Ising model on the pyrochlore lattice, with J₁, J₂, J₃, J₃′, J₄ and J₆

The infinite pyrochlore lattice has sites (0,0,0), (1,1,0), (1,0,1), (0,1,1), repeated with periods (2,2,0), (2,0,2) and (0,2,2), with metric R² = x² + y² + z². Each site has a spin σ = ±1, and H = Σ J σᵢσⱼ, counting each pair once, with couplings labelled by symmetry class.

class | R² | example | pairs per site
1 | 2 | (0,0,0) to (1,1,0) | 3
2 | 6 | (0,0,0) to (2,−1,1) | 6
3 | 8 | (0,0,0) to (−2,2,0), no site at its midpoint | 3
3′ | 8 | (0,0,0) to (2,2,0), a site at its midpoint | 3
4 | 10 | (0,0,0) to (−3,1,0) | 6
6 | 16 | (0,0,0) to (4,0,0) | 3

Bound the ground-state energy per site, E₀, for (J₁, J₂, J₃, J₃′, J₄, J₆) = (−12, −2, 8, 4, 5, 1) and (5, −4, 2, 5, −5, 4).

With spatial averages C = ⟨σᵢσⱼ⟩, the energy per site is E = 3J₁C₁ + 6J₂C₂ + 3J₃C₃ + 3J₃′C₃′ + 6J₄C₄ + 3J₆C₆. An inequality that holds in every state of a small cluster can be averaged over all the cluster's symmetry images. That makes it a linear constraint on these moments in any configuration, periodic or not. Below, a, b, c, … are the values on a cluster's sites, in order, and brackets give the classes of their pairs. Each step adds a constraint that the last optimum violates, and minimizes E again. The steps were picked from a wider search, with the final certificate known.

For (−12, −2, 8, 4, 5, 1), E = −36C₁ − 12C₂ + 24C₃ + 12C₃′ + 30C₄ + 3C₆. Term by term, E ≥ −117 at the moments (C₁, C₂, C₃, C₃′, C₄, C₆) = (1, 1, −1, −1, −1, −1).
On the triangle a (3,−1,0), b (0,0,0), c (1,0,1) [bc in class 1; ac in 2; ab in 4], ⟨(a+b−c)²⟩ = 3 − 2C₁ − 2C₂ + 2C₄ ≥ 1, as the sum is odd, so L₁ = 1 − C₁ − C₂ + C₄ ≥ 0. It was −2 at the last optimum; now linear programming gives E ≥ −93 at (1, −1, −1, −1, −1, −1).
On the straight row a (0,0,0), b (1,1,0), c (2,2,0) [ab, bc in 1; ac in 3′], (a−b+c)² ≥ 1 gives L₂ = 1 − 2C₁ + C₃′ ≥ 0. It was −2; now E ≥ −69 at (1, −1, −1, 1, −1, −1).
On (0,0,0), (−2,2,0), (−2,0,2) [all pairs in class 3], (a+b+c)² ≥ 1 gives L₃ = 1 + 3C₃ ≥ 0. It was −2; now E ≥ −53 at (1, −1, −1/3, 1, −1, −1).
On (−1,−1,0), (0,0,0), (1,0,1) [ab, bc in 1; ac in 2], (a−b+c)² ≥ 1 gives L₄ = 1 − 2C₁ + C₂ ≥ 0. It was −2, but (1/3, −1/3, −1/3, −1/3, −1, −1) still reaches −53.
On (3,−1,0), (0,0,0), (2,2,0) [bc in 3′; ab, ac in 4], (a+b+c)² ≥ 1 gives L₅ = 1 + C₃′ + 2C₄ ≥ 0. It was −4/3; now E ≥ −44 at (1/2, 0, −1/3, 0, −1/2, −1).
On (0,0,0), (4,0,0), (2,2,0) [bc in 3; ac in 3′; ab in 6], (a+b+c)² ≥ 1 gives L₆ = 1 + C₃ + C₃′ + C₆ ≥ 0. It was −1/3; now E ≥ −43 at (1/2, 0, −1/3, 0, −1/2, −2/3).
On a (2,−2,0), b (0,0,0), c (4,0,0), d (2,2,0), e (2,0,2) [ab, cd, ce, de in 3; ac, ae, bd, be in 3′; ad, bc in 6], ⟨(a+b+c+d+e)²⟩ = 5 + 8C₃ + 8C₃′ + 4C₆ ≥ 1, so L₇ = 1 + 2C₃ + 2C₃′ + C₆ ≥ 0. It was −1/3; now E ≥ −42 at (1/2, 0, −1/3, 0, −1/2, −1/3).
On a (3,−1,0), b (0,0,0), c (2,2,0), d (1,0,1), e (2,0,2) [bd, de in 1; ad, ae, cd in 2; ce in 3; bc, be in 3′; ab, ac in 4], ⟨(a+b+c−d+e)²⟩ = 5 − 4C₁ − 2C₂ + 2C₃ + 4C₃′ + 4C₄ ≥ 1, so L₈ = 2 − 2C₁ − C₂ + C₃ + 2C₃′ + 2C₄ ≥ 0. It was −1/3; now E ≥ −209/5 at (7/15, −1/15, −1/3, 1/5, −3/5, −11/15).
On the tetrahedron a (0,1,1), b (0,0,0), c (3,−1,0), d (3,2,1) [ab in 1; bc, cd, da in 4], one of a = b, b ≠ c, c ≠ d, d ≠ a must fail. Their failure rates obey (1 − C₁)/2 + 3(1 + C₄)/2 ≥ 1, or L₉ = 2 − C₁ + 3C₄ ≥ 0. It was −4/15; now E ≥ −41 at (1/2, 0, −1/3, 1/6, −1/2, −2/3).
The certificate is E + 41 = 15L₁ + 5L₃ + 6L₄ + 3L₇ + 3L₈ + 3L₉, in which no term is negative. From above, a search of periodic cells suggests σ = −1 only at (0,0,0), (1,1,0), (−2,2,0), (1,5,0), (2,−1,1), (1,0,1), (0,1,1), (−1,2,1), (2,0,2), (−1,1,2), (3,1,2), (0,2,2), (3,0,3), (2,1,3), (1,2,3), (0,3,3), with periods (2,2,4), (2,2,−4), (4,−4,0) (32-site cell). Per cell 24 of 96, 96 of 192, 64 of 96, 40 of 96, 144 of 192 and 80 of 96 pairs are antiparallel, which matches the optimum, so E₀ = −41.
Relative to the ordering energy (a uniformly random configuration’s energy minus this one’s), 41, the gap went 185%, 127%, 68%, 29%, 29%, 7.3%, 4.9%, 2.4%, 2.0%, 0, and dropping one constraint reopens it to 39% (L₁), 24% (L₃), 4.9% (L₄), 1.2% (L₇), 2.4% (L₈) or 2.0% (L₉). For general couplings the multipliers are (30J₆ − 9J₁ − 36J₂ − 15J₃′ − 6J₄)/8 on L₁, (2J₃ − J₃′ − 2J₆)/2 on L₃, (12J₂ + 6J₆ − 9J₁ − 3J₃′ − 6J₄)/8 on L₄, 3J₆ on L₇, (3J₃′ − 6J₆)/2 on L₈ and (3J₁ + 12J₂ − 3J₃′ + 18J₄ + 6J₆)/8 on L₉. Varying J₃′ alone, the proof holds for 2 ≤ J₃′ ≤ 12. Below 2 the structure is beaten by σ = −1 only at (0,0,0), (1,1,0), (2,2,0), (3,3,0), (1,0,1), (0,1,1), (3,2,1), (0,3,3), with periods (2,0,2), (2,4,−2), (−2,4,2) (16-site cell), with moments (1/2, 0, −1/3, 1/3, −1/2, −1).

For (5, −4, 2, 5, −5, 4), E = 15C₁ − 24C₂ + 6C₃ + 15C₃′ − 30C₄ + 12C₆. With L₁ to L₉, E ≥ −90 at (−1, 1, 1, −1, 1, −1).
On the sites of L₅, (b+c−a)² ≥ 1 gives L₁₀ = 1 + C₃′ − 2C₄ ≥ 0. It was −2; now E ≥ −68 at (−1, 1, −1/3, 1/3, 2/3, −1).
On (0,0,0), (4,0,0), (2,−1,1) [ac, bc in 2; ab in 6], (a+b−c)² ≥ 1 gives L₁₁ = 1 − 2C₂ + C₆ ≥ 0. It was −2; now E ≥ −44 at (−1, 1, −1/3, −2/3, 1/6, 1).
On (0,0,0), (1,1,0), (1,0,1) [all pairs in class 1], (a+b+c)² ≥ 1 gives L₁₂ = 1 + 3C₁ ≥ 0. It was −2; now E ≥ −34 at (−1/3, 1, −1/3, −2/3, 1/6, 1).
On a (2,0,−2), b (2,−2,0), c (0,0,0), d (4,0,0), e (1,1,0), f (2,2,0), g (2,0,2), add these lines, whose means follow the arrows:
  −(ce + ef) → −2C₁
  −(ae + eg) → −2C₂
  ab + ac + bc + df + dg + fg → 6C₃
  ad + af + bd + bg + cf + cg → 6C₃′
  −(be + de) → −2C₄
  ag + bf + cd → 3C₆
Over 2⁷ states the least sum is −3, so L₁₃ = 3 − 2C₁ − 2C₂ + 6C₃ + 6C₃′ − 2C₄ + 3C₆ ≥ 0. It was −5/3, but (−1/3, 1, −1/3, −1/3, 1/3, 1) still reaches −34.
On a (2,0,−2), b (3,0,−1), c (2,1,−1), d (2,−2,0), e (3,−1,0), f (0,0,0), g (4,0,0), k (1,1,0), l (2,2,0), m (2,−1,1), o (1,0,1), p (4,1,1), r (3,2,1), s (2,0,2), t (3,1,2), add:
  4(bc + be + ck + em + ko + mo + pr + pt + rt) + 2(gp + lr + st) − (bg + cl + eg + kl + ms + os) − 2(ab + ac + de + dm + fk + fo) → 24C₁
  2(bk + bm + ce + co + eo + km) − 2(bp + cr + ep + kr + mt + ot) − 3(ae + ak + bd + bl + cf + cg + do + es + fm + gm + ks + lo) → −36C₂
  6(ad + af + df) + 3(gl + gs + ls) + bo + cm + ek − 3(br + cp + et + kt + mp + or) → 12C₃
  5(ag + al + dg + ds + fl + fs) → 30C₃′
  −3(am + ao + bf + cd + dk + ef) − 4(bs + bt + cs + ct + el + er + gk + go + kp + lm + mr + op) → −66C₄
  6(as + dl + fg) → 18C₆
Over 2¹⁵ states the least sum is −42, so L₁₄ = 7 + 4C₁ − 6C₂ + 2C₃ + 5C₃′ − 11C₄ + 3C₆ ≥ 0. It was −10/3; now E ≥ −2102/83 at (−1/3, 227/249, 7/249, −65/83, −9/83, 205/249).
On the sites of L₁₄, add:
  2(pr + pt + rt) + bc + be + ck + em + ko + mo − (ab + ac + bg + cl + de + dm + eg + fk + fo + kl + ms + os) → 0, in class 1
  bk + bm + ce + co + eo + km − (ae + ak + bd + bl + bp + cf + cg + cr + do + ep + es + fm + gm + kr + ks + lo + mt + ot) → −12C₂
  2(ad + af + df + gl + gs + ls) + bo + cm + ek − (br + cp + et + kt + mp + or) → 9C₃
  2(ag + al + dg + ds + fl + fs) → 12C₃′
  −(am + ao + bf + bs + bt + cd + cs + ct + dk + ef + el + er + gk + go + kp + lm + mr + op) → −18C₄
  2(as + dl + fg) → 6C₆
Over 2¹⁵ states the least sum is −11, so L₁₅ = 11 − 12C₂ + 9C₃ + 12C₃′ − 18C₄ + 6C₆ ≥ 0. It was −182/83; now E ≥ −126/5 at (−1/3, 1, 7/15, −13/15, −1/15, 1).
On a cluster of 14 sites, optimized weights (not listed), checked on all 2¹⁴ states, give L₁₆ = 25 + 58C₁ − 4C₂ − 13C₃ + 8C₃′ − 38C₄ ≥ 0. It was −44/5; now E ≥ −24 at (−1/3, 0, −1/3, 1/3, 1/3, −1).
The certificate is E + 24 = (75/16)L₁₁ + (3/16)L₁₃ + (9/8)L₁₄ + (9/16)L₁₅ + (3/16)L₁₆. Take σ = −1 only at (0,0,0), (1,5,0), (1,0,1), (3,2,1), (2,3,1), (0,5,1), (0,2,2), (1,3,2), with periods (2,0,2), (2,4,−2), (−2,4,2) (16-site cell). Per cell 32 of 48, 48 of 96, 32 of 48, 16 of 48, 32 of 96 and 48 of 48 pairs are antiparallel, which matches the optimum, so E₀ = −24.
Relative to the ordering energy, 24, the gap went 275%, 183%, 83%, 42%, 42%, 5.5%, 5.0%, 0, and dropping one constraint reopens it to 33% (L₁₁), 0.16% (L₁₃), 2.8% (L₁₄), 5.5% (L₁₅) or 5.0% (L₁₆). The simpler choice of σ = +1 everywhere has moments (1, 1, 1, 1, 1, 1), so the certificate's nonzero terms are L₁₃ = 12, L₁₄ = 4, L₁₅ = 8 and L₁₆ = 36, and it lies (3/16)·12 + (9/8)·4 + (9/16)·8 + (3/16)·36 = 18 above the lower bound.

The searches whose results were kept took 2 s.